Quantum free energy of a sextic double well at T = 1/2

With ħ and Boltzmann's constant 1, H = p²/2 + V on the whole line, and V = 4x⁶ − x². Bound F = −T ln Z, where Z = tr e^(−H/T).

Bounds are rounded outwards (lower ones down, upper ones up), and the gaps between them come from the printed numbers, unless stated otherwise.

Take a Gaussian state centred at 0 with variances 1/6 in x and 35/23 in p. By Wick, ⟨x⁶⟩ = 5/72 and ⟨x²⟩ = 1/6, so ⟨H⟩ = 35/46 + 5/18 − 1/6 = 361/414. The variances' product is (n + ½)² = 35/138, and that Bose occupation n gives the entropy S = (n + 1)ln(n + 1) − n ln n ≈ 0.0239. Any state has ⟨H⟩ − TS ≥ F (Gibbs–Bogoliubov), so F ≤ 0.8601.

Oscillator states |n⟩ of frequency 3 have ⟨H⟩ = (10/27)n³ + (5/9)n² + (103/54)n + 31/36, whose lowest values are 0.861, 3.694, 9.861, 21.583, 41.083. By Peierls's inequality their Boltzmann factors sum to at most Z, so all those with n ≤ 39 together give F ≤ 0.8594.

From below, V = (23/25)x² − 64/125 + P with P = (4x² + 16/5)(x² − 2/5)² ≥ 0. Dropping P lowers every level, and leaves a harmonic well with floor −64/125 and ω² = 46/25. The floor plus T ln(2 sinh(ω/2T)), about −0.5120 + 0.6439, gives F ≥ 0.1319.

Golden–Thompson, tr e^(A+B) ≤ tr e^A e^B, puts F above its classical value: Z ≤ √(T/2π) ∫e^(−V/T). The first factor is 0.2821, and interval arithmetic puts the integral at most 1.9103, so F ≥ 0.3091. Keeping ω²x²/2 with the kinetic energy, for ω = 7/4, Mehler's kernel gives Z ≤ √(ω/(2π sinh(ω/T))) ∫exp((κx² − V)/T) with κ = ω²/2 − Tω tanh(ω/2T) ≈ 0.7075. The first factor is 0.12976, and with κ unrounded the integral is at most 2.708, so F ≥ 0.5229.

Jensen's inequality for paths about their centroid (Feynman–Hibbs) smears V with variance 1/(12T) = 1/6 into 4x⁶ + 10x⁴ + 4x² + 1/9. The same formula then bounds Z from below, with an integral of at least 0.43786, so F ≤ 1.0457. Binding paths to their centroid with frequency ω = 3 (Feynman–Kleinert) cuts the variance to v = (T/ω²)(u coth u − 1) ≈ 0.111939, where u = ω/2T, and adds T ln(sinh u/u) − ω²v/2 ≈ 0.09915. The potential is then about 4x⁶ + 6.716x⁴ + 1.255x² + 0.07137. Unrounded, it gives an integral of at least 0.65649, so F ≤ 0.8432.

Another split, picked for its gap in a larger basis, is V = (167/25)x² − 512/125 + P with P = (4x² + 32/5)(x² − 4/5)². Now keep P, and let Π project on the harmonic well's lowest states. The levels of ΠHΠ bound F from above. Replacing P by the smaller PΠ(ΠPΠ)⁻¹ΠP (Bazley–Fox) bounds it from below, and changes only finitely many harmonic levels, so the rest sum exactly. Gaps are relative to the estimated mean energy above V's minimum, Δ ≈ 0.982.
states | F ≥ | F ≤ | gap/Δ | time
2 | 0.724 | 0.928 | 21% | <0.01 s
4 | 0.730 | 0.827 | 9.9% | <0.01 s
6 | 0.762 | 0.774 | 1.2% | <0.01 s
8 | 0.7665 | 0.7730 | 0.66% | <0.01 s
12 | 0.76728 | 0.76769 | 0.042% | <0.01 s
16 | 0.76746 | 0.76757 | 0.011% | <0.01 s
24 | 0.7674919 | 0.7674944 | 0.00025% | <0.01 s
With 12 states the first levels lie in [0.7710, 0.7715], [3.209, 3.213], [7.08, 7.10], [11.89, 11.94], [17.47, 17.78]. With the first split, 12 states would leave an unrounded gap of 5.0% of Δ.

These are the bounds on F over a range of temperatures, with each simple method's parameters chosen anew.
T | harmonic: F ≥ | classical: F ≥ | Mehler: F ≥ | 24 states | Gaussian: F ≤ | Peierls: F ≤ | Hibbs: F ≤ | Kleinert: F ≤
2 | −0.918 | −0.130 | 0.018 | [0.183, 0.184] | 0.424 | 0.362 | 0.218 | 0.207
1 | −0.092 | 0.309 | 0.487 | [0.685, 0.686] | 0.810 | 0.804 | 0.776 | 0.736
1/2 | 0.131 | 0.309 | 0.522 | [0.767, 0.768] | 0.861 | 0.860 | 1.046 | 0.844
1/4 | 0.165 | 0.199 | 0.448 | [0.771, 0.772] | 0.862 | 0.861 | 2.693 | 0.858
1/8 | 0.167 | 0.086 | 0.365 | [0.771, 0.772] | 0.862 | 0.861 | 17.688 | 0.860